Quantum Max Cut on a graph with 7 vertices and 10 edges

On 7 qubits, hᵢⱼ = (1 − SWAPᵢⱼ)/2 projects on a singlet. Bound the top eigenvalue λ of Σ hᵢⱼ over the 10 edges 1–2, 1–7, 2–3, 2–4, 3–4, 4–5, 4–6, 5–6, 5–7, 6–7.

Bounds are rounded outwards (lower ones down, upper ones up). Percentages come from the printed bounds, and the share of λ that the matching achieves is rounded down.

Any state's score bounds λ from below. A maximum cut, {1,3,5,6} | {2,4,7}, misses 2–4, 5–6, and scores 8/2 as a product state. Singlets on the matching 2–3, 4–6, 5–7 leave 1/4 on the other edges, and score 3 + 7/4 = 4.75.

From above, a star of d edges has Σh ≤ (d+1)/2, so the positive parts of 2⟨h⟩ − 1 form a fractional matching. Its dual, yᵢ + yⱼ ≥ 1 with y = 1/2 on every vertex, gives λ ≤ (10 + 3.5)/2 = 6.75.

Squares of Hermitian operators are nonnegative, and expand by h² = h and {hᵢⱼ, hᵢₖ} = (hᵢⱼ + hᵢₖ − hⱼₖ)/2.
  (6 − 5h₁₂ − 3h₁₇)² = 36 − 27.5h₁₂ − 19.5h₁₇ − 7.5h₂₇, weight 1
  (6 − 4h₁₂ − 3h₂₃ − 2h₂₄)² = 36 − 22h₁₂ − 18h₂₃ − 13h₂₄ − 6h₁₃ − 4h₁₄ − 3h₃₄, weight 2
  (6 − h₂₄ − 3(h₃₄ + h₄₅ + h₄₆))² = 36 − 6.5h₂₄ − 16.5(h₃₄ + h₄₅ + h₄₆) − 1.5(h₂₃ + h₂₅ + h₂₆) − 4.5(h₃₅ + h₃₆ + h₅₆), weight 2
  (5 − 2h₁₇ − 3(h₅₇ + h₆₇))² = 25 − 10h₁₇ − 13.5(h₅₇ + h₆₇) − 3(h₁₅ + h₁₆) − 4.5h₅₆, weight 6
  (3 − 2(h₂₃ + h₂₄ + h₃₄))² = 9 − 6(h₂₃ + h₂₄ + h₃₄), weight 7
  (3 − 2(h₄₅ + h₄₆ + h₅₆))² = 9 − 6(h₄₅ + h₄₆ + h₅₆), weight 8
The weighted sum is ≥ 0, with constant 36 + 2×36 + 2×36 + 6×25 + 7×9 + 8×9 = 465. Dropping non-edges, each coefficient of −h should reach 81:
  1–2: 27.5 + 2×22 = 71.5, short by 9.5
  1–7: 19.5 + 6×10 = 79.5, short by 1.5
  2–3: 2×18 + 2×1.5 + 7×6 = 81
  2–4: 2×13 + 2×6.5 + 7×6 = 81
  3–4: 2×3 + 2×16.5 + 7×6 = 81
  4–5, 4–6: 2×16.5 + 8×6 = 81
  5–6: 2×4.5 + 6×4.5 + 8×6 = 84
  5–7, 6–7: 6×13.5 = 81
Since h ≤ 1, λ ≤ (465 + 11)/81 < 5.8766.

Diagonalization certifies 5.46263 ≤ λ ≤ 5.46264. Measured from the lower end, the stars are 24% off and these squares 7.6%. At level k of a hierarchy, a semidefinite program finds the best sum of squares of degree-k polynomials in Paulis or swaps:
  Pauli level 1 (16 moments): λ ≤ 7.0392, 29% off
  swap level 1 (81 moments): λ ≤ 5.5600, 1.8% off
  Pauli level 2 (81 moments): λ ≤ 5.4723, 0.18% off
  swap level 2 (141 moments, 0.8 s): λ ≤ 5.46264, <0.001% off

Uncertified ⟨h⟩ at swap level 1 (in brackets, the top eigenstate), for one edge of each symmetry class: 0.78 (0.77) on 1–2, 0.59 (0.52) on 1–7, 0.65 (0.71) on 2–3, 0.25 (0.17) on 2–4, 0.54 (0.50) on 3–4, 0.66 (0.71) on 4–5, 0.12 (0.00) on 5–6, 0.65 (0.69) on 5–7. The relaxation puts 7.516 on the 21 pairs within {1…7}, where a total spin ≥ 1/2 allows (7 − 1)(7 + 3)/8 = 7.5. That constraint alone gives 5.5586, closing 1% of the gap.

Total spin 7/2 scores 0. For each lower total spin S, the top eigenvalue, and its bound from swap level 1 with ⟨hS²⟩ = S(S+1)⟨h⟩ imposed:
  S = 5/2, irrep [6,1], dimension 7 − 1 = 6: x/2 ≈ 2.671, where x³ − 10x² + 29x − 22 = 0; bound 2.672
  S = 3/2, irrep [5,2], dimension 21 − 7 = 14: 4.539; bound 4.572
  S = 1/2, irrep [4,3], dimension 35 − 21 = 14: 5.463; bound 5.540
Only S = 1/2 has a bound reaching λ.

By the printed squares alone, the matching achieves 4.75/5.8766 ≥ 80.8% of λ.